A correlation in the Ising model with three-spin terms on the bilayer kagome lattice

The infinite bilayer kagome lattice has sites A to F in each cell (x,y). The bonds are A–B, A–C, A–C(−1,0), A–E, A–E(0,−1), B–D, B–D(−1,0), B–F, B–F(0,−1), C–D, C–E, C–E(1,−1), D–F, D–F(1,−1), E–F and their translates, where a bare letter means cell 0. Each site has a spin + or −, and δᵢⱼ is 1 for equal spins and 0 otherwise. Likewise uᵢ = 1 marks a + spin, and tᵢⱼₖ = 1 three spins whose product is +. The Boltzmann weight has a factor (3/4)^δᵢⱼ for each bond and (3/2)^(tᵢⱼₖ) for each triangle of bonds. Bound ⟨δᵢⱼ⟩ on sites A and C(−1,0), averaged over the lattice's symmetries, in any periodic Gibbs state.

Bounds are rounded outwards (lower ones down, upper ones up), and the gaps between them come from the printed numbers.

Averaging over lattice symmetries keeps a state Gibbs. In a Gibbs state any finite set of free sites has Boltzmann probabilities given its boundary (the Dobrushin–Lanford–Ruelle equations), but the boundary's distribution is unknown. So any quantity's average lies between its least and greatest conditional mean, and terms that average to zero by symmetry may be added to it first. The tables give these conditional means, with one boundary state for each distinct row of means, and in each ⟨X⟩ is the wanted average.

Let site 0 = A be free, with the boundary 1 = B, 2 = C, 3 = C(−1,0), 4 = E, 5 = E(0,−1). Take X = (δ₀₂ + δ₀₃ + δ₀₄ + δ₀₅)/4, Y = (δ₂₄ + δ₃₅)/2, V = u₀ and W = (u₂ + u₃ + u₄ + u₅)/4. By symmetry ⟨X⟩ = ⟨Y⟩ and ⟨V⟩ = ⟨W⟩.
boundary | odds +:− | X | Y | V | W | X − (8/39)(X − Y) + (3/29)(V − W)
+++++ | 2187:4096 | 0.348 | 1 | 0.348 | 1 | 0.414
++++− | 27:64 | 145/364 | 1/2 | 27/91 | 3/4 | 0.372
+++−− | 1:3 | 1/2 | 0 | 1/4 | 1/2 | 1681/4524
++−+− | 27:16 | 1/2 | 1 | 27/43 | 1/2 | 0.616
++−−− | 4:3 | 13/28 | 1/2 | 4/7 | 1/4 | 0.505
+−−−− | 16:3 | 3/19 | 1 | 16/19 | 0 | 0.418
−++++ | 243:256 | 243/499 | 1 | 243/499 | 1 | 0.539
−+++− | 3:4 | 13/28 | 1/2 | 3/7 | 3/4 | 0.438
−++−− | 16:27 | 1/2 | 0 | 16/43 | 1/2 | 0.384
−+−+− | 3:1 | 1/2 | 1 | 3/4 | 1/2 | 0.628
−+−−− | 64:27 | 145/364 | 1/2 | 64/91 | 1/4 | 0.466
−−−−− | 256:27 | 27/283 | 1 | 256/283 | 0 | 0.375
X − (8/39)(X − Y) + (3/29)(V − W) is least at +++−−, so ⟨X⟩ ≥ 1681/4524. X is greatest at +++−−, ++−+− and two other rows, so ⟨X⟩ ≤ 1/2.

Let sites 0 = A and 1 = B be free, with the boundary 2 = C, 3 = C(−1,0), 4 = E, 5 = E(0,−1), 6 = D, 7 = D(−1,0), 8 = F, 9 = F(0,−1). Take X = (δ₀₂ + δ₀₃ + δ₀₄ + δ₀₅ + δ₁₆ + δ₁₇ + δ₁₈ + δ₁₉)/8, Y = (δ₂₄ + δ₃₅ + δ₆₈ + δ₇₉)/4, V = (u₀ + u₁)/2 and W = (u₂ + u₃ + u₄ + u₅ + u₆ + u₇ + u₈ + u₉)/8. By symmetry ⟨X⟩ = ⟨Y⟩ and ⟨V⟩ = ⟨W⟩.
boundary | X | Y | V | W | X − (4/23)(X − Y) + (3/17)(V − W) | X + (1/18)(X − Y) + (4/25)(V − W)
++++++++ | 0.4276 | 1 | 0.4276 | 1 | 0.426 | 0.304
+++++++− | 0.436 | 3/4 | 0.403 | 7/8 | 0.407 | 0.343
++++++−− | 0.4714 | 1/2 | 0.3804 | 3/4 | 0.411 | 0.411
+++++−+− | 0.4447 | 1 | 0.5459 | 3/4 | 0.505 | 0.381
+++++−−− | 0.4105 | 3/4 | 0.5238 | 5/8 | 0.452 | 0.375
++++−−−− | 0.241 | 1 | 0.623 | 1/2 | 0.395 | 0.219
+++−+++− | 181/412 | 1/2 | 39/103 | 3/4 | 0.384 | 0.377
+++−++−− | 33/70 | 1/4 | 199/560 | 5/8 | 0.385 | 0.441
+++−+−+− | 0.459 | 3/4 | 201/385 | 5/8 | 0.491 | 0.426
+++−+−−− | 133/316 | 1/2 | 1/2 | 1/2 | 0.435 | 0.416
+++−−−−− | 0.2604 | 3/4 | 0.5985 | 3/8 | 0.385 | 0.269
++−−++−− | 1/2 | 0 | 64/193 | 1/2 | 0.3833 | 0.50083
++−−+−+− | 1/2 | 1/2 | 1/2 | 1/2 | 0.500 | 0.500
++−−+−−− | 0.459 | 1/4 | 184/385 | 3/8 | 0.441 | 0.487
++−−−−−− | 0.306 | 1/2 | 0.576 | 1/4 | 0.397 | 0.347
+−+−+−+− | 1/2 | 1 | 129/193 | 1/2 | 0.617 | 0.499
+−+−+−−− | 33/70 | 3/4 | 361/560 | 3/8 | 0.567 | 0.499
+−+−−−−− | 253/796 | 1 | 0.754 | 1/4 | 0.525 | 0.361
+−−−+−−− | 181/412 | 1/2 | 64/103 | 1/4 | 0.515 | 0.495
+−−−−−−− | 0.294 | 3/4 | 0.728 | 1/8 | 0.480 | 0.365
−−−−−−−− | 0.149 | 1 | 0.851 | 0 | 0.447 | 0.238
X − (4/23)(X − Y) + (3/17)(V − W) is least at ++−−++−−, so ⟨X⟩ ≥ 0.3833. X + (1/18)(X − Y) + (4/25)(V − W) is greatest at ++−−++−−, so ⟨X⟩ ≤ 0.5009.

Using every such identity gives a linear program for the boundary states' probabilities. Each row below adds one set of free sites, which replaces any that it contains. Gaps are relative to |⟨δᵢⱼ⟩ − 1/2|, the distance from random states, which is 0.0635 at the last row's midpoint.
region added | unknowns | ⟨δᵢⱼ⟩ ≥ | ⟨δᵢⱼ⟩ ≤ | gap | time
each single site | 14 | 0.376 | 0.500 | 195% | <0.01 s
C(−1,0), A | 72 | 0.420 | 0.457 | 58% | 0.02 s
A, B | 118 | 0.424 | 0.453 | 46% | 0.03 s
E(0,−1), C(−1,0), A | 150 | 0.427 | 0.449 | 35% | 0.03 s
A, C, A(1,0) | 422 | 0.428 | 0.445 | 27% | 0.2 s
E(0,−1), C(−1,0), A, B | 800 | 0.430 | 0.444 | 22% | 1 s
E(0,−1), C(−1,0), D(−1,0), A, B | 1,328 | 0.430 | 0.443 | 20% | 6 s
C(0,−1), E(0,−1), A(1,−1), E(1,−1), A, C | 1,742 | 0.4340 | 0.4390 | 7.9% | 16 s

In row 4, the range is [0.406, 0.611] from one region and its own symmetries alone, [0.416, 0.517] with identities between single sites and [0.422, 0.454] with those between pairs. The largest shifts, in total variation, that each neighbour alone can cause in a site's distribution sum to as much as 0.139 + 4×1296/3913 ≈ 1.46, so Dobrushin's criterion does not apply. With the weight (3/4)^(δᵢⱼ) changed to w^(δᵢⱼ), row 4 gives [0.349, 0.419] at w = 2/5, [0.387, 0.431] at w = 3/5, [0.450, 0.466] at w = 5/6 and [0.472, 0.482] at w = 10/11.